Weighted cluster bounds for the t–J model on the stacked square-octagon lattice at n = 3/4

Spin-½ electrons move on an infinite three-dimensional lattice with sites A, B, C and D in each cell, and the operators c are projected so that no site is doubly occupied. Each cell's bonds, with the far end's cell offset in brackets, are of three types:
  α (in squares): A–B, A–D, B–C, C–D, with t = 1, J = 1
  β (between squares): A–C(1,0,0), B–D(0,1,0), with t = 1.5, J = 2.25
  γ (between layers): A–A(0,0,1), B–B(0,0,1), C–C(0,0,1), D–D(0,0,1), with t = 0.25, J = 0.06
Each site has five bonds.

  H = Σ_bonds [−t T_ij + J(S_i·S_j − (1/4) n_i n_j)],

with T_ij = Σ_σ (c†_iσ c_jσ + h.c.), n_i = n_i↑ + n_i↓ and S_i the spin at i. There are n = 3/4 electrons per site, or 3 per cell, and e is the ground-state energy per site. How well do clusters of 2 to 10 sites bound e from below?

Bounds are rounded outwards (lower ones down, upper ones up). Unless stated otherwise, gaps and percentages come from the printed numbers.

Single bonds. First write H as a sum of two-site operators h.
  α, 4 per cell: h = −T_12 + S_1·S_2 − 0.25 n_1 n_2. With N = 0 to 2 electrons the lowest levels are 0, −1 and −1.
  β, 2 per cell: h = −1.5 T_12 + 2.25 S_1·S_2 − 0.5625 n_1 n_2. The levels are 0, −1.5 and −2.25.
  γ, 4 per cell: h = −0.25 T_12 + 0.06 S_1·S_2 − 0.015 n_1 n_2. The levels are 0, −0.25 and −0.06.
The minima add, so e ≥ [4 × (−1) + 2 × (−2.25) + 4 × (−0.25)]/4 = −2.3750.

Upper bounds come from trial states. Uncorrelated sites, filled at random, have energy about −0.3073. A Fermi sea with one fixed spin direction on each site in a doubled cell (a net spin of 0.12 per site, densities that differ by up to 0.60 on equivalent sites) gives e ≤ −0.9425. Separate rods holding 8/15 of the bonds, in matrix-product states of bond dimension 120, give e ≤ −1.3285. A gap is the distance from a lower bound to −1.3285, relative to the energy −0.3073 + 1.3285 = 1.0212 gained over the uncorrelated sites.

Anderson's clusters. Averaging a ground state over the lattice's symmetries keeps its energy and gives equivalent terms equal means. All sites are equivalent. So if a cluster operator h has the same total coefficient, for each type of term, as one cell of H − μ Σ n_i, then 4e − 3μ = ⟨h⟩, which is at least the lowest level λ of h over all sectors of particle number and Sᶻ. Each bound has its own best μ, and a cluster's means refer to a mixture of the lowest states of h with the right density. Several clusters (I, II, …) may share h, and then their λ add. In equal sharing, each of them counts once for every symmetric copy that it has per cell. The table gives the lower bound on e when each total is shared equally, and when the shares are optimized. Sites are named by position, so B100 is site B of cell (1,0,0).
row | sites | shape | bonds | largest sector | equal weights | optimized | gap | seconds
(a) | A000 B000 D010; A000 A001 C100 | path; path | 1α 1β; 1β 1γ | 6 | −2.0831 | −1.9562 | 61% | <0.1
(b) | A000 B000 A001 C100 | star | 1α 1β 1γ | 12 | −1.9290 | −1.8478 | 51% | <0.1
(c) | A000 B000 A001 C100 C101 | 4-ring, one dangling site | 1α 2β 2γ | 30 | −1.9831 | −1.8376 | 50% | 0.1
(d) | A000 B000 C000 B001 D010 | star | 2α 1β 1γ | 30 | −1.6650 | −1.6573 | 32% | <0.1
(e) | A000 B000 A001 D010 C100 C101 | 4-ring, two dangling sites | 1α 3β 2γ | 90 | −1.8452 | −1.7430 | 41% | 0.2
(f) | A000 A001 B001 D001 A002 C101 | star | 2α 1β 2γ | 90 | −1.6564 | −1.6447 | 31% | <0.1
(g) | A000 B000 C000 D000 A001 C100 C101 | two 4-rings | 4α 2β 2γ | 210 | −1.7466 | −1.5997 | 27% | 0.5
(h) | A000 A001 B001 C001 D001 A002 C101 | 4-ring, three dangling sites | 4α 1β 2γ | 210 | −1.7755 | −1.6017 | 27% | 0.4
(i) | A000 B000 A001 B001 D010 D011 C100 C101 | three 4-rings | 2α 4β 4γ | 560 | −1.7510 | −1.7131 | 38% | 0.5
(j) | A000 A001 B001 D001 A002 C100 C101 C102 | two 4-rings, two dangling sites | 2α 3β 4γ | 560 | −1.8844 | −1.6401 | 31% | 1
(k) | A010 A011 B100 A110 B110 C110 D110 C111 D120 | two 4-rings, two dangling sites | 4α 4β 2γ | 1680 | −1.6131 | −1.5474 | 21% | 2
(l) | A000 B000 A001 B001 C001 D001 A002 B002 D011 | three 4-rings, one dangling site | 6α 1β 4γ | 1680 | −1.8908 | −1.5989 | 26% | 5
(m) | A000 B000 A001 A010 D010 B100 C100 C101 C110 D110 | 4-ring, 8-ring | 4α 5β 2γ | 4200 | −1.6996 | −1.6579 | 32% | 8
(n) | A000 B000 A001 B001 C001 D001 A002 B002 D011 C101 | three 4-rings, two dangling sites | 6α 2β 4γ | 4200 | −1.8026 | −1.5543 | 22% | 4
With equal weights (c), (e), (g), (h), (i), (j), (l), (m) and (n) each lose to some smaller cluster. Optimized, (g) with 7 sites beats every equal-weight row. At equal size, optimized (d) beats (c), (f) beats (e), (j) beats (i) and (k) beats (l) despite having fewer bonds.

Number the sites as listed, from 1. Row (a) has bonds α 12, β 23 in I and β 13, γ 12 in II. Its optimized weights, at μ = 1.27, round to
  h on I = −4 T_12 − 1.81 T_23 + 4 S_1·S_2 + 4.25 S_2·S_3 − n_1 n_2 − 0.235 n_2 n_3 − 2.06 n_1 − 0.45 n_2 − 0.45 n_3.
  h on II = −1.19 T_13 − T_12 + 0.25 S_1·S_3 + 0.24 S_1·S_2 − 0.89 n_1 n_3 − 0.06 n_1 n_2 − n_1 − 0.89 n_2 − 0.23 n_3.
With 0, 1, 2, … electrons the lowest levels are about 0.00, −5.60, −8.321, −8.323 on I; 0.00, −2.35, −3.313, −3.315 on II. The proved minima give e ≥ [−8.3229 − 3.3151 + 1.27 × 3]/4 = −1.9570. A separate certificate, not shown, has less rounded coefficients, and its own minima over all particle numbers give −1.9562.

Row (d) has bonds α 12 23, β 25, γ 24. Its optimized weights, at μ = −0.06, round to
  h = −4(T_12 + T_23)/2 − 3 T_25 − T_24 + 4(S_1·S_2 + S_2·S_3)/2 + 4.5 S_2·S_5 + 0.24 S_2·S_4 − (n_1 n_2 + n_2 n_3)/2 − 1.125 n_2 n_5 − 0.06 n_2 n_4 − 0.25(n_1 + n_3)/2 − 0.01 n_2 − 0.07 n_4 + 0.57 n_5.
The levels are about 0.00, −4.15, −6.430, −6.450, −6.449, −5.85. The proved minimum gives e ≥ [−6.4505 − 0.06 × 3]/4 ≥ −1.6577. A separate certificate with less rounded coefficients gives −1.6573.

Row (f) has bonds α 23 24, β 26, γ 12 25. Its optimized weights, at μ = −0.07, round to
  h = −4(T_23 + T_24)/2 − 3 T_26 − (T_12 + T_25)/2 + 4(S_2·S_3 + S_2·S_4)/2 + 4.5 S_2·S_6 + 0.24(S_1·S_2 + S_2·S_5)/2 − (n_2 n_3 + n_2 n_4)/2 − 1.125 n_2 n_6 − 0.06(n_1 n_2 + n_2 n_5)/2 − 0.02(n_1 + n_5)/2 + 0.03 n_2 − 0.27(n_3 + n_4)/2 + 0.54 n_6.
The levels are about 0.00, −4.07, −6.339, −6.359, −6.370, −6.368, −5.80. The proved minimum gives e ≥ [−6.3700 − 0.07 × 3]/4 = −1.6450. A separate certificate with less rounded coefficients gives −1.6447.

Row (h) has bonds α 23 25 34 45, β 27, γ 12 26. In its certificate, at μ = −0.24, h is the sum over rows of the coefficient times the average of the operators.
operators | equal share | mean at equal shares (uncertified) | optimized coefficient, rounded
T_ij on α bonds, total −4:
  T_23, T_25 | 1/2 | 0.12 | −2.86
  T_34, T_45 | 1/2 | 0.66 | −1.14
S_i·S_j on α bonds, total 4:
  S_2·S_3, S_2·S_5 | 1/2 | −0.03 | 3.52
  S_3·S_4, S_4·S_5 | 1/2 | −0.23 | 0.48
n_i n_j on α bonds, total −1:
  n_2 n_3, n_2 n_5 | 1/2 | 0.62 | −0.68
  n_3 n_4, n_4 n_5 | 1/2 | 0.33 | −0.32
n_i, total 0.96:
  n_1, n_6 | 2/7 | 0.68 | −0.11
  n_2 | 1/7 | 0.94 | 0.76
  n_3, n_5 | 2/7 | 0.67 | −0.46
  n_4 | 1/7 | 0.66 | −0.04
  n_7 | 1/7 | 0.97 | 0.81
The terms that leave no choice add −3 T_27 − (T_12 + T_26)/2 + 4.5 S_2·S_7 − 1.125 n_2 n_7 + 0.24(S_1·S_2 + S_2·S_6)/2 − 0.06(n_1 n_2 + n_2 n_6)/2.
The levels are about 0.00, −3.16, −5.17, −5.54, −5.686, −5.687, −5.687, −5.23. The proved minimum gives e ≥ [−5.6868 − 0.24 × 3]/4 = −1.6017. Equal weights let ⟨T_34⟩ exceed ⟨T_23⟩ by 0.54, and the optimum brings both to about 0.36.

Reweighting (h) gains 0.1738, or 39% of its gap at equal weights. By the unrounded bounds of separate runs, reweighting only n_i gives 54% of that gain, only T_ij gives 32%, only S_i·S_j gives 32% and only n_i n_j gives 25%. Reweighting all but n_i gives 85%, all but T_ij gives 94%, all but S_i·S_j gives 63% and all but n_i n_j gives over 99%.

The gap 0.2732 of (h) splits among the terms of H by the difference of their uncertified means:
term | coefficient per site | mean in the bound | in the best trial state | part of the gap
T_ij on α bonds | −1 | 0.363 | 0.263 | 0.100
T_ij on β bonds | −0.75 | 0.474 | 0.402 | 0.054
T_ij on γ bonds | −0.25 | 0.220 | 0.000 | 0.055
S_i·S_j on α bonds | 1 | −0.127 | −0.068 | 0.059
n_i n_j on α bonds | −0.25 | 0.525 | 0.545 | −0.005
S_i·S_j on β bonds | 1.125 | −0.370 | −0.355 | 0.017
n_i n_j on β bonds | −9/32 | 0.512 | 0.539 | −0.008
S_i·S_j on γ bonds | 0.06 | −0.028 | 0.000 | 0.002
n_i n_j on γ bonds | −0.015 | 0.539 | 0.573 | −0.001

Result: −1.5474 ≤ e ≤ −1.3285, a gap of 21%. The lower bound comes from row (k), by a separate certificate that is not shown. The best mean-field energy found, −0.9425, is too high by 0.3860 to 0.6049.